Temple and Schur bounds for Ni₄ as a three-armed star

All 4 sites are Ni²⁺ (s = 1). H = Σ J Sᵢ·Sⱼ over 3 bonds (model values, cm⁻¹):
J = 12 on 1–3
J = 10 on 1–4
J = 9 on 1–2
Bound E(S), the lowest energy of total spin S, and find the ground state's spin.

Bounds are rounded outwards (lower ones down, upper ones up), and the squared elements w and the terms of Schur's sum are rounded up. Errors and differences come from the printed numbers.

With S(…) summing spins, H is H₀ = 10 S₁·S(2,3,4) plus V = −S₁·S₂ + 2 S₁·S₃. If S(2,4) and S(2,3,4) have spins a and b, H₀ has Kambe's levels ε = −5 b(b+1) + 5 S(S+1) − 10. Piece by piece,
  −S₁·S₂ ≥ −1×1 = −1
  2 S₁·S₃ ≥ −2×1×(1 + 1) = −4
So V ≥ −1 − 4 = −5.

By Weyl, a sector's nth level is at least its nth ε − 5; ρ is this bound for n = 2. Its first Kambe state has ⟨H⟩ = η ≥ E, where each bond of V adds J × projection factors × the dot product of the groups it joins. V's squared elements w to other states follow from 6j symbols, and only nonzero ones are listed. Temple gives E ≥ η − Σw/(ρ − η) if η < ρ. The Schur complement gives E ≥ L if L < ρ and Σ w/(ε − 5 − L) ≤ η − L.

S = 2, 6 multiplets: (a, b) = (2, 3) at ε = −40, (1, 2) at −10, (2, 2) at −10, (0, 1) at 10, …
  η = −40 − 1×(1/3)×(−4) + 2×(1/3)×(−4) = −124/3, between −41.33334 and −41.33333, and ρ = −15.
  To (1, 2) at −10: w < 0.46667
  To (2, 2) at −10: w = (−1 − 2×2)²×7/45 < 3.8889
  Temple: E ≥ −41.33334 − 4.35557/26.33333 ≥ −41.499.
  Schur: L = −41.498 works, as 0.46667/26.498 + 3.8889/26.498 ≤ 0.01762 + 0.14677 = 0.16439 ≤ 0.16466.

S = 1, 6 multiplets: (a, b) = (1, 2) at ε = −30, (2, 2) at −30, (0, 1) at −10, (1, 1) at −10, …
  η = −30 − 1×(1/4)×(−3) + 2×(1/2)×(−3) = −32.25. The lowest ε is degenerate, so Weyl's E ≥ −35 stands.

Diagonalization certifies −41.472995 ≤ E(2) ≤ −41.472994. Errors from that upper end, relative to η − E ≈ −41.33333 + 41.472994 = 0.139664, with Schur and Ritz keeping the lowest Kambe states exactly:
  Weyl: ≥ −45 (2525%)
  Temple: ≥ −41.499 (19%)
  1 state: ≥ −41.498 (18%), ≤ −41.33333 (100%)
  3 states: ≥ −41.473069 (0.054%), ≤ −41.47216 (0.60%)
With the true second level, about −11.020, in place of ρ, Temple's formula would give −41.33333 − 4.35557/30.31333 ≈ −41.4770, an error of 2.9%.

For other spins Weyl gives E(0) ≥ −25 from (0, 1), E(3) ≥ −15 from (2, 3), E(4) ≥ 25 from (2, 3). So S = 2 is lowest, by between −35 + 41.472994 = 6.472994 and −32.25 + 41.472995 = 9.222995 cm⁻¹.